Local energies of the spin-(½, 1, 1) Heisenberg AB₂ chain with rhombic anisotropy

Each cell n ∈ ℤ has spins aₙ, bₙ and cₙ of lengths ½, 1 and 1 (ħ = 1), and

H = Σₙ [aₙ·bₙ + aₙ·cₙ + bₙ·aₙ₊₁ + cₙ·aₙ₊₁ − 0.5 [(bˣₙ)² − (bʸₙ)² + (cˣₙ)² − (cʸₙ)²]].

Bound the ground-state energy per cell, e, by Barta's inequality with Jastrow functions.

Bounds are rounded outwards (lower ones down, upper ones and ⟨H⟩ up), but a fraction's decimal after ≈ is rounded to the nearest. Gaps come from the printed bounds.

Turning every aₙ by π about z leaves no positive off-diagonal element. The ground state is then nonnegative, so for any ψ > 0, e is an average of the local energy Hψ/ψ per cell over configurations, and at least its minimum. For spins of length s and z component m, put ψ = φ Π √binomial(2s, s + m). A step from m to m ± 1 then contributes s ∓ m in place of a square root. A pattern lists the sites in the order a₁, b₁, c₁, a₂, … and repeats. In patterns, +, 0 and − are m = 1, 0 and −1.

For φ = 1 the local energy is 1 on ↑++, −0.5 on ↑+0, −3 on ↑+−, −2 on ↑00, −4.5 on ↑0− and −7 on ↑−−, and a search of all patterns finds nothing lower than −7.

For φ = Πₙ u^((bᶻₙ)² + (cᶻₙ)²), lowering aᶻₙ and raising bᶻₙ multiplies φ by u^(2bᶻₙ + 1); lowering aᶻₙ and raising cᶻₙ, by u^(2cᶻₙ + 1); lowering bᶻₙ and raising aᶻₙ₊₁, by u^(−2bᶻₙ + 1); lowering cᶻₙ and raising aᶻₙ₊₁, by u^(−2cᶻₙ + 1); lowering bᶻₙ twice, by 1; lowering cᶻₙ twice, by 1 (with the values before the move).

pattern | local energy | at u = 7/3
↑++ | 1 | 1.0000
↑+0 | 0.5 − u | −1.8333
↑+− | −1 − 2u⁻¹ | −1.8571
↑00 | −2u | −4.6667
↑0− | −1.5 − 2u⁻¹ − u | −4.6905
↑−− | −3 − 4u⁻¹ | −4.7143

Each piece of the local energy depends on at most three consecutive spins, so a configuration is a path through overlapping words, and the lowest is a cycle. The table shows a few, including the lowest from a search of them all, the pattern ↑−−, so e ≥ −33/7 ≈ −4.7143.

For φ = Πₙ u^((bᶻₙ)² + (cᶻₙ)²) v^(bᶻₙcᶻₙ), lowering aᶻₙ and raising bᶻₙ multiplies φ by u^(2bᶻₙ + 1) v^(cᶻₙ); lowering aᶻₙ and raising cᶻₙ, by u^(2cᶻₙ + 1) v^(bᶻₙ); lowering bᶻₙ and raising aᶻₙ₊₁, by u^(−2bᶻₙ + 1) v^(−cᶻₙ); lowering cᶻₙ and raising aᶻₙ₊₁, by u^(−2cᶻₙ + 1) v^(−bᶻₙ); lowering bᶻₙ twice, by v^(−2cᶻₙ); lowering cᶻₙ twice, by v^(−2bᶻₙ).

pattern | local energy | at u = 15/8, v = 3/2
↑++ | 2 − v⁻² | 1.5556
↑+0 | 0.5 − uv | −2.3125
↑+− | −2u⁻¹v − v² | −3.8500
↑00 | −2u | −3.7500
↑0− | −1.5 − 2u⁻¹ − uv⁻¹ | −3.8167
↑−− | −2 − 4u⁻¹v⁻¹ − v⁻² | −3.8667
↑00↑−+ | −u⁻¹v − 0.5v² − u | −3.8000

With words of three spins, the search finds no cycle below the pattern ↑−−, so e ≥ −58/15 ≈ −3.8667.

For φ = Πₙ u^(2 (aᶻₙbᶻₙ + aᶻₙcᶻₙ + bᶻₙaᶻₙ₊₁ + cᶻₙaᶻₙ₊₁)) v^((bᶻₙ)² + (cᶻₙ)²), lowering aᶻₙ and raising bᶻₙ multiplies φ by u^(−2bᶻₙ₋₁ − 2cᶻₙ₋₁ − 2bᶻₙ − 2cᶻₙ + 2aᶻₙ₊₁ − 1) v^(2bᶻₙ + 1); lowering aᶻₙ and raising cᶻₙ, by u^(−2bᶻₙ₋₁ − 2cᶻₙ₋₁ − 2bᶻₙ − 2cᶻₙ + 2aᶻₙ₊₁ − 1) v^(2cᶻₙ + 1); lowering bᶻₙ and raising aᶻₙ₊₁, by u^(−2aᶻₙ + 2bᶻₙ + 2cᶻₙ + 2bᶻₙ₊₁ + 2cᶻₙ₊₁ − 1) v^(−2bᶻₙ + 1); lowering cᶻₙ and raising aᶻₙ₊₁, by u^(−2aᶻₙ + 2bᶻₙ + 2cᶻₙ + 2bᶻₙ₊₁ + 2cᶻₙ₊₁ − 1) v^(−2cᶻₙ + 1); lowering bᶻₙ twice, by u^(−4aᶻₙ − 4aᶻₙ₊₁); lowering cᶻₙ twice, by u^(−4aᶻₙ − 4aᶻₙ₊₁).

pattern | local energy | at u = 11/13, v = 13/11
↑++ | 2 − u⁻⁴ | 0.0492
↑+0 | 1 − 0.5u⁻⁴ − u⁻⁴v | −2.2808
↑+− | −0.5(u⁻⁴ + u⁴) − 2v⁻¹ | −2.9240
↑00 | −2v | −2.3636
↑−− | −2 − u⁴ − 4u⁸v⁻¹ | −3.40204
↑+−↓+− | −1 − 2u⁻²v⁻¹ | −3.3636

With words of six spins, the search finds no cycle below the pattern ↑−−, so e ≥ −3.4021.

A matrix-product state of bond dimension 32 gives e ≤ −2.975. Each row below optimizes one factor for every product of z components of its type and of even degree. Distances count places in the order above. The factors printed above were simplified, so a row of the same type can do better. A gap is the distance to −2.975 as a fraction of |e| ≈ 2.975.

products | factors | e ≥ | gap | some lowest patterns | ⟨H⟩ in ψ | time
one site | 2 | −4.702 | 58% | ↑00, ↑−−, ↓++ | −2.287 | 0.02 s
pairs, distance ≤ 1 | 5 | −3.832 | 29% | ↑00, ↑−−, ↓++ | −2.083 | 0.04 s
pairs, distance ≤ 2 | 8 | −3.384 | 14% | ↑−−, ↓++, ↑+−↓+− | −2.949 | 0.05 s
pairs, distance ≤ 3 | 11 | −3.284 | 10% | ↑−−, ↓++, ↑+−↑−+↑−− | −2.949 | 0.3 s
degree ≤ 4, distance ≤ 1 | 6 | −3.813 | 28% | ↑−−, ↓++, ↑00↓−+ | −2.338 | 0.04 s
degree ≤ 4, distance ≤ 2 | 16 | −3.235 | 8.7% | ↑−0, ↑−−, ↓++ | −2.932 | 0.1 s

So local energies and that state give −3.235 ≤ e ≤ −2.975. The lower bound comes from the optimized factors of the row “degree ≤ 4, distance ≤ 2”, by a separate certificate that is not printed. For comparison, locally translation-invariant density matrices on six spins give e ≥ −3.017 (0.7 s), a gap of 0.042, which is 6.2 times narrower than the 0.260 of local energies. Altogether, with those density matrices, −3.017 ≤ e ≤ −2.975.